Finite-size gap criteria for a spin-1 chain with a polarized valence bond

On an infinite chain with the spin-1 states |+⟩, |0⟩, |−⟩, Ω has amplitudes ⋯A(s₁)A(s₂)⋯, where
A(+) = [[0,4], [0,0]]
A(0) = [[1,0], [0,3]]
A(−) = [[0,0], [−1,0]]
In H = Σhᵢ, each h projects 2 adjacent sites on the kernel of their density matrix in Ω. Bound the bulk gap Δ.

All bounds are rounded outwards (lower ones down, upper ones up). The percentage width comes from the printed bounds, as does the percentage after “at least”, which is rounded down.

The entries of A(s₁)A(s₂) give the 2-site states that occur in Ω:
(1,1): −4|+−⟩ + |00⟩
(1,2): 12|+0⟩ + 4|0+⟩
(2,1): −3|0−⟩ − |−0⟩
(2,2): 9|00⟩ − 4|−+⟩
They span 4 of 9 dimensions. Products of length 2 span all 2×2 matrices and 3 sites have exactly 4 zero-energy states. So on any longer stretch those differ only by their end indices, and Ω is the infinite chain's only one. The range of h is the orthogonal complement, spanned by these orthogonal vectors (squared norms in brackets):
φ₁ = |++⟩ (1)
φ₂ = |−−⟩ (1)
φ₃ = |+0⟩ − 3|0+⟩ (10)
φ₄ = |+−⟩ + 4|00⟩ + 9|−+⟩ (98)
φ₅ = |0−⟩ − 3|−0⟩ (10)

H² is H plus anticommutators, and only those of overlapping terms can be negative. Projectors obey {h₁,h₂} ≥ −c(h₁ + h₂), where c² is the largest eigenvalue x < 1 of h₁h₂. Its distinct blocks with such an x above 0, with the inner products of the unnormalized vectors:
φ₁|0⟩, φ₃|+⟩ against |0⟩φ₁, |+⟩φ₃: [[0,1], [−3,−3]]; (100x − 9)(x − 1) = 0; x = 9/100
φ₁|−⟩, φ₃|0⟩, φ₄|+⟩ against |−⟩φ₁, |0⟩φ₃, |+⟩φ₄: [[0,0,1], [0,−3,4], [9,−12,9]]; (9604x − 81)(100x − 9)(x − 1) = 0; x = 9/100
φ₃|−⟩, φ₄|0⟩, φ₅|+⟩ against |−⟩φ₃, |0⟩φ₄, |+⟩φ₅: [[0,−3,1], [9,16,−3], [9,9,0]]; x = 0.0302
So c ≤ 0.3: H² ≥ (1 − 2c)H gives Δ ≥ 2/5.

Finite-size criteria. Let εₘ be the least nonzero level of m consecutive terms. Here ε₅ ≥ 0.5298, so for weights wⱼ the translates of (Σwⱼhⱼ)² sum to at least ε₅(Σwⱼ)²H/5, by Cauchy–Schwarz. That sum counts the products of terms n apart with weight qₙ = Σwⱼwⱼ₊ₙ. Compared with q₁H², it lacks only products of commuting terms, which are ≥ 0, and h² = h bounds its excess.
Knabe's flat weights: w = (1, 1, 1, 1, 1), q = (5, 4, 3, 2, 1), so 4H² + H ≥ (5²/5)·0.5298H, and Δ ≥ 0.412.
Gosset and Mozgunov's j(m + 1 − j): w = (5, 8, 9, 8, 5), q = (259, 224, 154, 80, 25), so 224H² + 35H ≥ (35²/5)·0.5298H, and Δ ≥ 0.423.

The transfer map E(X) = ΣA(s)XA(s)ᵀ is [[1,16], [1,9]] on X₁₁,X₂₂ and 3 on X₁₂ (likewise transposed). From (x − 3)²(x² − 10x − 7) = 0 its top eigenvalue is λ = 5 + 4√2, with left eigenvector L = diag(1, 9.657) and right R = diag(1, 0.6036). The next in modulus is 3, so the correlation length is 0.789.

Upper bound. Superpose, with phases zˣ = e^(ikx), the states in which site x has B in place of A, where B(+) = 0, B(0) = e₁₂, B(−) = −e₂₂ in matrix units eᵢⱼ. A term of H feels only the copies with B under it, and each φ with N ≠ 0 contributes (from unrounded λ, L and R, here and below):
φ | N = ⟨φ|BA + zAB⟩ | tr(N†LNR)/‖φ‖²
φ₂ | e₂₁ | 9.657
φ₄ | 12e₁₂ | 0.8869
φ₅ | −e₁₁ + 9e₂₂ | 47.31
The sum 57.85, over λ²tr(LR) = 775.5, is the energy per site: 0.07460 at k = 0. Copies 0,1,2,3 sites apart overlap by 0.0884, 0.0249, 0.00700, 0.00197, and the Fourier sum of all overlaps is the squared norm per site, 0.1577. So Δ ≤ 0.474. The single mode Σₓe^(ikx)(Oₓ − ⟨O⟩)Ω with O = |+⟩⟨0| and k = 0 gives 0.551. Optimizing B on 1, 2, 3, 4, 5 sites (8, 24, 72, 216, 648 parameters, 2 s) gives Δ ≤ 0.4732, 0.46968, 0.46959, 0.46959, 0.46959 at k = 0.

The lower bounds from each length follow. A semidefinite program also finds a γ for which H² − γH splits into positive m-term pieces and positive distant products, so Δ ≥ γ.
m | largest matrix | εₘ ≥ | Knabe | Gosset–Mozgunov | unknowns in the program | γ | seconds
2 | 7 | 7/10 | 2/5 | 2/5 | 5 | 0.401 | 0.03
3 | 19 | 0.5997 | 0.399 | 0.416 | 59 | 0.4644 | 0.07
4 | 51 | 0.5546 | 0.406 | 0.422 | 525 | 0.46910 | 0.3
5 | 141 | 0.5298 | 0.412 | 0.423 | – | not run | 0.04
6 | 393 | 0.5146 | 0.417 | 0.422 | – | not run | 0.3

So 0.46910 ≤ Δ ≤ 0.46959, a width of 0.10% of the upper bound. The level ε₆ exceeds Δ by at least 9.5%.

Multiplying A(0) by t and rebuilding h gives these brackets, from γ on 4 terms and B on 4 sites:
t | correlation length | Δ
1/3 | 3.60 | 0.0179 to 0.0206
1/2 | 1.60 | 0.133 to 0.135
1 | 0.789 | 0.469 to 0.470
2 | 0.899 | 0.405 to 0.406
3 | 0.908 | 0.401 to 0.402